N-representability conditions beyond T1 and T2: 7 electrons in 6 orbitals of the radical cation of fulminic acid with its C–N bond stretched to 2.05 Å

CHNO⁺, the radical cation of fulminic acid (SMILES C#[N+][O-]), with its C–N bond stretched from 1.18 to 2.05 Å. It lies along z. Bond lengths in Å: N–O 1.14. We keep 7 electrons in 6 atom-centred combinations of ROHF/cc-pVDZ orbitals of the doublet, and freeze the other 14. They are 1 = sp(C→N), 2 = sp(N→C), 3 = py(N), 4 = py(O), 5 = px(N), 6 = px(O).

H = Σ h_pq E_pq + ½ Σ (pq|rs)(E_pq E_rs − δ_qr E_ps), where E_pq = a_p†a_q + b_p†b_q, and a and b annihilate up and down electrons. Our bounds are for this finite model, defined by these rounded integrals, with h_pq = h_qp, (pq|rs) = (qp|rs) = (rs|pq) and all others zero. All energies are in millihartree.
h11 = −2255, h22 = −4094, h33 = −3827, h44 = −3785, h55 = −3907, h66 = −3791, h12 = −183, h34 = −209, h56 = −158
(11|11) = 719, (11|22) = 378, (11|33) = 313, (11|44) = 196, (11|55) = 307, (11|66) = 196, (22|22) = 829, (22|33) = 677, (22|44) = 337, (22|55) = 692, (22|66) = 338, (33|33) = 704, (33|44) = 390, (33|55) = 655, (33|66) = 384, (44|44) = 827, (44|55) = 397, (44|66) = 747, (55|55) = 756, (55|66) = 408, (66|66) = 834
(12|12) = 7, (13|13) = 4, (14|14) = 1, (15|15) = 2, (16|16) = 1, (23|23) = 109, (24|24) = 2, (25|25) = 107, (26|26) = 2, (34|34) = 6, (35|35) = 37, (36|36) = 1, (45|45) = 1, (46|46) = 42, (56|56) = 6
(11|12) = −18, (11|34) = −8, (11|56) = −7, (22|12) = −9, (22|34) = −7, (22|56) = −17, (33|12) = −6, (33|34) = 8, (33|56) = −4, (44|12) = −2, (44|34) = 8, (44|56) = −5, (55|12) = −8, (55|34) = 8, (55|56) = −4, (66|12) = −2, (66|34) = 7, (66|56) = −6
(12|56) = 1, (13|14) = −1, (13|23) = 6, (13|24) = −1, (15|25) = 3, (16|25) = 2, (23|24) = −10, (25|26) = −11, (34|56) = 4, (35|45) = 1, (35|46) = 4, (36|45) = 1

We want a narrow window on the energy E of the lowest doublet. What should we reach for if even the three-index conditions T1 and T2 aren't enough? The variational 2-RDM (two-electron reduced density matrix) lower bound, or bootstrap, is a semidefinite program. Its unknowns are the one- and two-body moments (expectation values), and it minimizes ⟨H⟩ under conditions that the true state meets. The moments that it finds, the minimizer, need not be those of any state. They can be taken real, and averaged over spin rotations and the changes of orbitals' signs that leave H unchanged. For an open shell, averaging over rotations makes the program smaller but the bound weaker. We start with the sum rules ⟨N⟩ = 7, ⟨E_pq N⟩ = 7⟨E_pq⟩ and ⟨S²⟩ = ¾, and with ⟨O†O⟩ ≥ 0 for every O that removes two electrons (the P condition), adds two (Q) or moves one (G). Once we have added the three-index conditions, we set a target for the gap. At each step we try several further conditions, and keep the cheapest that meets the target, or else the cheapest that gains at least two thirds as much as the best.

For orbital 1, say, α1 = a1†a1, β1 = b1†b1, α1′ = 1 − α1, n1 = E11, m1 = 2 − n1, q1 = n1 − 1, S1 is its spin, and z1, s1 and d1 project on zero, single and double occupation. A configuration lists the number of electrons in each orbital. The upper bound comes from a trial state, here the lowest doublet eigenvector, at −17216.005. Its main configurations, with their weights rounded down, are 021211 29.8%, 111211 14.3%, 022111 11.2%, 022102 11.1%, 021202 8.2%, 112111 7.0%. Numbers are computed in floating point unless they are called proved. Proved bounds are rounded outwards. Unproved energies and gains can be off by 1 in their last digit, as we round them so that they add up. Working uses the printed numbers, an expectation value given without working uses the unrounded moments, and a 0 may be a small number rounded.

P, Q and G give −17232.757, which leaves a gap of 16.752. We show a few of the moments, rounded, in units of 10⁻⁴. We mostly pick ones that differ a lot from the trial state's, or that a test below depends on.
moment | meaning | trial state | minimizer
d1 | sp(C→N) doubly occupied | 127 | 106
q3 | excess electrons in py(N) | 3609 | 2817
s3 | py(N) singly occupied | 6385 | 6768
n1m2 | electrons in sp(C→N) times holes in sp(N→C) | 3769 | 4097
S3·S4 | spin correlation of py(N) and py(O) | 0 | −699
S3·S5 | spin correlation of py(N) and px(N) | 270 | 717
E34 | an electron from py(O) to py(N) | 4514 | 5104
Against the trial state, the minimizer changes the terms of H that move no electrons by −18.79. Among the others, it saves most on moving an electron from py(O) to py(N) (−22.27).

Erdahl's T1 condition is ⟨O†O + OO†⟩ ≥ 0 for any sum O of products of three annihilators. The three-body terms cancel. T2 is like T1, but for products of a creator followed by two annihilators. The negative eigenvalues of the whole T1 matrix, over spin orbitals, add up to −3446 in those units, with most weight on products of the orbitals 356 (8%), 334 (7%), 134 (6%) and 156 (6%). Those of T2 add up to −11114, led by 2†12 (4%), 4†12 (3%), 6†12 (3%) and 2†23 (2%).

To find the numbered tests, we scan thousands of simple inequalities at the minimizer, and pick a few that it breaks, favouring short ones with a large estimated gain.

(1) X = α1 + β1 − α2′ takes integer values, so X(X − 1) ≥ 0.
⟨½X(X − 1)⟩ = ⟨α2′ + α1β1 − α1α2′ − β1α2′⟩ = 1884 + 106 − 1884 − 165 = −59, which is impossible. The trial state gives 17.

(2) X = m4 − q3, or 3 less the electrons in py(N) and py(O), takes integer values, so X² ≥ X.
⟨X⟩ = ⟨m4 − q3⟩ = 4327 − 2817 = 1510
⟨X²⟩ = ⟨1 + m4 − s3 + 2 z4 − 2 q3m4⟩ = 10000 + 4327 − 6768 + 2(86) − 2(3395) = 941
⟨½X(X − 1)⟩ = ½(941) − ½(1510) = −284.5, which is impossible. The trial state gives 4.2.

T2′ extends T2 by letting each of its two squares add its own single annihilators, on any of the same orbitals, to O.
Adding all of T1, which costs 2695, leaves 10.238. Adding all of T2′ as well, which costs 30201, leaves 1.260.

Step 1. Together they give −17217.265, which leaves a gap of 1.260. We set a target of 0.05.
moment | meaning | trial state | minimizer
q5 | excess electrons in px(N) | −1773 | −1672
S1·S3 | spin correlation of sp(C→N) and py(N) | −239 | −266
S3·S4 | spin correlation of py(N) and py(O) | 0 | −68
E12 | an electron from sp(N→C) to sp(C→N) | 7369 | 7373
E34 | an electron from py(O) to py(N) | 4514 | 4550
Against the trial state, the minimizer changes the terms of H that move no electrons by −2.66. Among the others, it saves most on moving an electron from py(O) to py(N) (−1.40).

We can ask that a few orbitals have a positive reduced density matrix, with only the electron numbers and spins that the other orbitals can complete. Its higher moments are new unknowns, shared with any other condition on those orbitals. Three-positivity is ⟨O†O⟩ ≥ 0 for every O with terms of degree one and three, with the three-body moments as new unknowns.
A condition's cost is its number of Lagrange multipliers: one for an equation or inequality, and r(r + 1)/2 for each spin block with r rows, which makes 2034 for P, Q and G. Its least eigenvalue is that of its matrix at the current minimizer, in the moments' units, with a row for each distinct product of operators. Its gain is the rise in the bound when we add it and solve again. A density matrix has a row for each allowed state. Higher moments are chosen to make the least eigenvalue as large as possible, even where kept conditions share them.
To search for good orbitals for a type and size of condition, we find its least eigenvalue on up to 20 sets, and try those where it is lowest.
condition | cost | least eigenvalue | gain
density matrix of {4,5,6} | 104 | −0.59 | 0.047
density matrix of {2,3,5,6} | 846 | −0.40 | 0.497
density matrix of {2,4,5,6} | 846 | −0.40 | 0.462
density matrix of {3,4,5,6} | 846 | −0.41 | 0.246
density matrices of all triples | 2080 | −0.61 | 0.083
three-positivity on {2,4,5,6} | 5732 | −3.8 | 0.220
three-positivity on {1,3,4,5,6} | 21330 | −8.4 | 0.785
three-positivity on {2,3,4,5,6} | 21330 | −9.2 | 0.873
We keep three-positivity on {2,3,4,5,6}, and the gap falls to 0.387.

Step 2.
moment | meaning | trial state | minimizer
S1·S3 | spin correlation of sp(C→N) and py(N) | −239 | −260
S2·S5 | spin correlation of sp(N→C) and px(N) | 173 | 183
S3·S4 | spin correlation of py(N) and py(O) | 0 | −25
E34 | an electron from py(O) to py(N) | 4514 | 4532
E32² | a pair from sp(N→C) to py(N) | 2 | −7

The Brillouin conditions are ⟨[H, E_pq]⟩ = 0, which holds in any eigenstate.
condition | cost | least eigenvalue | gain
Brillouin conditions | 15 | – | 0.000
density matrix of {1,2,5} | 104 | −0.05 | 0.012
density matrix of {1,2,3,4} | 846 | −0.14 | 0.077
density matrix of {1,2,3,5} | 846 | −0.10 | 0.199
density matrix of {1,2,3,6} | 846 | −0.08 | 0.133
three-positivity on {1,2,3,4} | 5732 | −1.1 | 0.030
three-positivity on {1,2,3,4,5} | 21330 | −4.6 | 0.250
three-positivity on {1,2,3,4,6} | 21330 | −4.1 | 0.186
three-positivity on {1,3,4,5,6} | 21330 | 0.02 | 0.001
The last addition has cut the gain of three-positivity on {1,3,4,5,6} from 0.785 to 0.001. We keep the density matrix of {1,2,3,5}, and the gap falls to 0.188.

Step 3. The unit is now 10⁻⁵.
moment | meaning | trial state | minimizer
S1·S3 | spin correlation of sp(C→N) and py(N) | −2389 | −2461
S1·S4 | spin correlation of sp(C→N) and py(O) | −535 | −640
S3·S4 | spin correlation of py(N) and py(O) | 0 | −126
E34 | an electron from py(O) to py(N) | 45135 | 45241
E32² | a pair from sp(N→C) to py(N) | 18 | −25

condition | cost | least eigenvalue | gain
density matrix of {3,4,5} | 104 | −0.43 | 0.003
density matrix of {1,2,3,4} | 846 | −0.60 | 0.036
density matrix of {1,2,5,6} | 846 | −0.26 | 0.035
density matrix of {1,3,4,5} | 846 | −0.24 | 0.005
three-positivity on {1,2,3,4} | 5732 | −4.7 | 0.017
three-positivity on {1,2,3,4,5} | 21330 | −26 | 0.078
three-positivity on {1,2,3,4,6} | 21330 | −24 | 0.057
We keep three-positivity on {1,2,3,4,5}, and the gap falls to 0.110.

Step 4.
moment | meaning | trial state | minimizer
S1·S5 | spin correlation of sp(C→N) and px(N) | −1922 | −1963
S2·S5 | spin correlation of sp(N→C) and px(N) | 1731 | 1764
S3·S4 | spin correlation of py(N) and py(O) | 0 | −57
E34 | an electron from py(O) to py(N) | 45135 | 45177
E52² | a pair from sp(N→C) to px(N) | −3613 | −3639
Against the trial state, the minimizer changes the terms of H that move no electrons by −0.204. Among the others, it saves most on moving an electron from py(O) to py(N) (−0.158).

condition | cost | least eigenvalue | gain
density matrix of {3,4,5} | 104 | −0.09 | 0.003
density matrix of {1,3,4,5} | 846 | −0.08 | 0.011
density matrix of {1,3,4,6} | 846 | −0.08 | 0.003
density matrix of {2,3,4,5} | 846 | −0.06 | 0.017
three-positivity on {3,4,5,6} | 5732 | 0.11 | 0.000
three-positivity on {1,2,3,4,6} | 21330 | 0.10 | 0.009
three-positivity on {1,2,3,5,6} | 21330 | −1.6 | 0.028
three-positivity on {1,2,4,5,6} | 21330 | −0.28 | 0.029
The last addition has raised the gain of the density matrix of {1,3,4,5} from 0.005 to 0.011. We keep three-positivity on {1,2,4,5,6}, and the gap falls to 0.081.

We stop here, at our limit of four steps.

These four additions cost 64836, and fall short of the target. Leaving out each addition in turn would lose 0.510, 0.022, 0.059 and 0.029. With our additions but without T2′, the gap would be 0.098. For the member of the multiplet with Sz = S, which S₊ annihilates, instead of the average over rotations, P, Q, G, T1 and T2′ alone would leave 0.181.

For the conditions that we kept, the Lagrange multipliers write H as a constant plus terms with nonnegative expectation values (a sum-of-squares certificate, too long to print). Rounding them and the trial state, checking in exact arithmetic and rounding the result outwards proves −17216.086 ≤ E ≤ −17216.004.
Evaluating the certificate in the trial state shows where the remaining gap is, rounded so as to add up: 0.001 in P, 0.004 in all of T2′, 0.042 in three-positivity on {2,3,4,5,6}, 0.003 in the density matrix of {1,2,3,5}, 0.016 in three-positivity on {1,2,3,4,5} and 0.015 in three-positivity on {1,2,4,5,6}. The other conditions have under 0.001 each.